The best order of 7 unequal line charges in a linear harmonic trap

7 classical particles move on the x axis: 4 of kind A (charge q = 1, trap energy 0.5x²), 1 of kind B (charge q = 3, trap energy 1.5x²) and 2 of kind C (charge q = 4, trap energy 2x²). A pair at distance r adds −qq′ ln r. Find the order in the ground state, and enclose its energy E₀.

Bounds, including the cost of other orders, are rounded outwards (lower ones down, upper ones up), and the closest rival's energy down and its slack up. Percentages come from the printed bounds.

Clusters first. Write each trap energy as kx²/2. The k total 15, so Lagrange's identity bounds the trap energy below by Σ_pairs kk′r²/30, and each pair can be minimized alone.
pair | number | energy | best r | minimum
AA | 6 | (1/30)r² − ln r | 3.873 | −0.8540
AB | 4 | (1/10)r² − 3 ln r | 3.873 | −2.5621
AC | 8 | (2/15)r² − 4 ln r | 3.873 | −3.4161
BC | 2 | (2/5)r² − 12 ln r | 3.873 | −10.2483
CC | 1 | (8/15)r² − 16 ln r | 3.873 | −13.6644
So E₀ ≥ −76.87. The sum of a triple's three such pair energies has the minimum (certified as below) AAA −2.216 (×4), ABA −5.423 (×6), ACA −7.085 (×12), ACB −14.768 (×8), ACC −18.711 (×4), BCC −29.684 (×1). Each pair lies in 5 triples, and dividing the total by 5 gives E₀ ≥ −69.82. The 35 clusters of 4, divided by 10, give −64.46. The 21 clusters of 5, divided by 10, give −60.40.

In a fixed order each pair energy is convex in x′ − x, so it lies above its tangent at trial positions, a constant force qq′/r. The particles then decouple. With G the net force on one from the others, minimizing kx²/2 − Gx gives E ≥ E_trial − Σ (kx − G)²/(2k) for that whole order. Take AABCCAA at −4.35, −3.46, −2.17, −0.25, 1.89, 3.42, 4.33. For each later particle, a row gives the distance, the pair energy and the force on that particle.
A₁ | 0.89, 0.116534, 1.1236 | 2.18, −2.337975, 1.3761 | 4.1, −5.643948, 0.9756 | 6.24, −7.323921, 0.641 | 7.77, −2.05027, 0.1287 | 8.68, −2.161022, 0.1152
A₂ | 1.29, −0.763927, 2.3256 | 3.21, −4.665084, 1.2461 | 5.35, −6.708386, 0.7477 | 6.88, −1.928619, 0.1453 | 7.79, −2.052841, 0.1284
B₃ | 1.92, −7.827902, 6.25 | 4.06, −16.814196, 2.9557 | 5.59, −5.162938, 0.5367 | 6.5, −5.615407, 0.4615
C₄ | 2.14, −12.172893, 7.4766 | 3.67, −5.200767, 1.0899 | 4.58, −6.086796, 0.8734
C₅ | 1.53, −1.701071, 2.6144 | 2.44, −3.567992, 1.6393
A₆ | 0.91, 0.094311, 1.0989
particle | G | kx | slack
A₁ | −4.3602 | −4.35 | 5.2×10⁻⁵
A₂ | −3.4695 | −3.46 | 4.5×10⁻⁵
B₃ | −6.5022 | −6.51 | 1.0×10⁻⁵
C₄ | −0.9682 | −1 | 0.00013
C₅ | 7.5673 | 7.56 | 6.7×10⁻⁶
A₆ | 3.4161 | 3.42 | 7.6×10⁻⁶
A₇ | 4.3167 | 4.33 | 8.8×10⁻⁵
The rows' pair energies sum to −19.400602 − 16.118857 − 35.420443 − 23.460456 − 5.269063 + 0.094311, and the trap adds 45.002250. The minimum for AABCCAA is therefore in [−54.57320, −54.57285].

trial for AABCCAA | lower | upper | gap/(Σ_pairs qq′)
equal spacing 1.4 from −4.3, matched to the equilibrium | −68 | −49 | 21%
equilibrium rounded to 0.1 | −54.634 | −54.546 | 0.098%
equilibrium rounded to 0.01 | −54.57320 | −54.57285 | 0.00039%
equilibrium rounded to 0.001 | −54.5729827 | −54.5729754 | 8.1×10⁻⁶%
Here Σ_pairs qq′ = 90. Measured from the final upper bound, the cluster bounds leave 25%, 17%, 11% and 6.5%.

The closest rival, AAACCBA, taken at −4.37, −3.5, −2.73, −1.31, 0.8, 2.79, 4.28, has the unbalanced forces −0.005, −0.011, 0.002, −0.035, 0.04, 0.013, −0.015, so it can't go below its energy less its slack, −54.5185 − 0.0006 = −54.5191. Certifying all 54 orders (up to reflection) at their equilibria, in interval arithmetic, took 0.08 s. The table has the lowest 14 and the highest two.
rank | order | spacings | E, at least
1 | AABCCAA | 0.89, 1.29, 1.92, 2.14, 1.53, 0.91 | −54.5729771
2 | AAACCBA | 0.87, 0.77, 1.42, 2.12, 1.99, 1.48 | −54.5187
3 | AACBCAA | 0.91, 1.52, 1.90, 1.90, 1.52, 0.91 | −54.4987
4 | AACCABA | 0.91, 1.53, 2.13, 1.37, 1.22, 1.47 | −54.455
5 | AACACBA | 0.90, 1.52, 1.38, 1.36, 1.98, 1.48 | −54.431
6 | AAABCCA | 0.86, 0.76, 1.20, 1.88, 2.19, 1.74 | −54.363
7 | AABCACA | 0.89, 1.29, 1.91, 1.37, 1.42, 1.72 | −54.360
8 | AAACBCA | 0.87, 0.77, 1.41, 1.88, 1.95, 1.73 | −54.358
9 | AABACCA | 0.89, 1.28, 1.17, 1.35, 2.18, 1.73 | −54.321
10 | AACBACA | 0.90, 1.52, 1.89, 1.15, 1.40, 1.72 | −54.258
11 | AAACCAB | 0.87, 0.77, 1.42, 2.11, 1.41, 1.30 | −54.254
12 | AACABCA | 0.90, 1.51, 1.36, 1.15, 1.93, 1.73 | −54.243
13 | ABACACA | 1.47, 1.22, 1.36, 1.36, 1.41, 1.72 | −54.238
14 | AACACAB | 0.90, 1.52, 1.37, 1.35, 1.40, 1.30 | −54.164
53 | CAAABAC | 1.40, 0.66, 0.64, 1.08, 1.15, 1.45 | −52.94
54 | CAAAABC | 1.40, 0.65, 0.62, 0.62, 1.09, 1.99 | −52.81
The first equilibrium's energy is at most −54.5729770. So −54.5729771 ≤ E₀ ≤ −54.5729770, and the ground state is AABCCAA. Any inequivalent order costs at least 0.054 more, about 0.060% of Σ_pairs qq′.